Completing the square for H₆⁵⁺ as a triangle with spokes

Nuclei 1–3 (charge 1) are at height z = 0, 0.72 from the z axis, at azimuths 0°, 120° and 240°; nuclei 4–6 (charge 1) are at height z = 0, 1.44 from the z axis, at azimuths 0°, 120° and 240°. They are held fixed. An electron in ℝ³, at distances r₁, …, r₆ from them, has H = −½Δ − 1/r₁ − … − 1/r₆ in atomic units. We bound its ground energy E from below by an inequality that holds point by point.

Bounds are rounded outwards (lower ones down, upper ones up). Gaps, and the percentages of them closed, come from the printed numbers.

For any real vector field F, ‖∇ψ + Fψ‖² ≥ 0 shows that E is at least the infimum of W = V + ½div F − ½|F|², V being H's potential. With unit vectors uᵢ pointing away from the nuclei, div uᵢ = 2/rᵢ. So F = u₁ + u₂ + u₃ + u₄ + u₅ + u₆ cancels V exactly, but reaches |F| = 6 far away and proves only E ≥ −18.

The point group D₃h makes the sites within {1–3} and {4–6} equivalent. The distances are
site | to 1 | to 2 | to 3 | to 4 | to 5 | to 6
1 | 0 | 1.25 | 1.25 | 0.72 | 1.90 | 1.90
4 | 0.72 | 1.90 | 1.90 | 0 | 2.49 | 2.49

Keep those cusps but let F = Σ fᵢuᵢ weaken with tᵢ = rᵢ/(rᵢ + 1.2). Then V + ½div F = Σ [(fᵢ − Zᵢ)/rᵢ + ½uᵢ·∇fᵢ], Zᵢ being the charges. Tuning the coefficients, and then searching among round ones nearby, gives
f₁ = 1 − 2.5t₁ + 0.5t₁² + 2.5t₁(t₂+t₃) − 0.5t₁t₄ + t₁(t₅+t₆),
f₄ = 1 − 1.5t₄ − 3.5t₄² + 0.5t₄t₁ − 1.5t₄(t₂+t₃) + t₄(t₅+t₆),
and the others by symmetry. Far away every t is 1, so Σ fᵢ = 3×5.5 + 3×(−4.5) = 3 and W = −4.5. At some nearer points, in floating point, with W from the two rounded columns before it:
point | all tᵢ | all fᵢ | V + ½div F | ½F² | W
centroid | 0.38 0.38 0.38 0.55 0.55 0.55 | 1.14 1.14 1.14 −0.78 −0.78 −0.78 | −4.373 | 0.000 | −4.373
midway 1–4 | 0.23 0.57 0.57 0.23 0.65 0.65 | 1.38 1.19 1.19 0.40 −1.45 −1.45 | −3.564 | 0.293 | −3.857
midway 1–2 | 0.34 0.34 0.47 0.52 0.52 0.60 | 1.19 1.19 1.09 −0.69 −0.69 −1.01 | −4.171 | 0.106 | −4.277
midway 1–5 | 0.44 0.23 0.52 0.57 0.44 0.63 | 1.17 1.23 1.07 −0.88 −0.41 −1.15 | −3.876 | 0.474 | −4.350
midway 4–5 | 0.38 0.38 0.55 0.51 0.51 0.64 | 1.33 1.33 1.19 −0.69 −0.69 −1.30 | −3.546 | 0.741 | −4.287
At a nucleus W stays finite, but can depend on the direction of approach: −4.56 ± 0.04 at 1 and −3.78 ± 0.13 at 4. The lowest value that a search finds is −4.601, at nucleus 1. Points prove nothing between them, so interval arithmetic covers space, up to symmetry, with about 100000 boxes, and proves W ≥ −4.61 in all of them and beyond. Hence E ≥ −4.61.

W is concave in the coefficients, so tuning them is a convex problem. The proved floors below come from unrounded coefficients, tuned with a penalty on their size and a margin far away to spare boxes; the last column is the optimum without those, on sample points and uncertified. If ten million boxes give no proof, the penalty is raised, and the table counts only the last try. Gaps are measured from the top of −4.4163 ≤ E ≤ −4.4150, which 19 Sturmian shells give in 2.3 s.
terms in fᵢ | coefficients | E ≥ | gap/(−E) | boxes | time | optimum
tᵢ | 2 | −5.6 | 27% | 6000 | 0.6 s | −5.59
up to tᵢ² | 4 | −4.93 | 12% | 8000 | 0.6 s | −4.92
up to tᵢ⁴ | 8 | −4.78 | 8.3% | 100000 | 0.9 s | −4.77
up to tᵢ², tᵢtⱼ | 10 | −4.56 | 3.3% | 400000 | 4.2 s | −4.55
up to tᵢ³, tᵢtⱼ | 12 | −4.486 | 1.6% | 3000000 | 26 s | −4.484
up to tᵢ⁴, tᵢtⱼ, tᵢ²tⱼ, tᵢtⱼ² | 26 | −4.455 | 0.91% | 8000000 | 67 s | −4.423

From the optimum −4.92, two more powers of tᵢ close 30% of the gap, and the products tᵢtⱼ instead close 73%. Leaving out one product and its symmetric partners widens the fourth row's optimal gap by under a fifth for t₁t₂ (1.25 apart), t₁t₄ (0.72 apart), t₁t₅ (1.90 apart) or t₄t₅ (2.49 apart).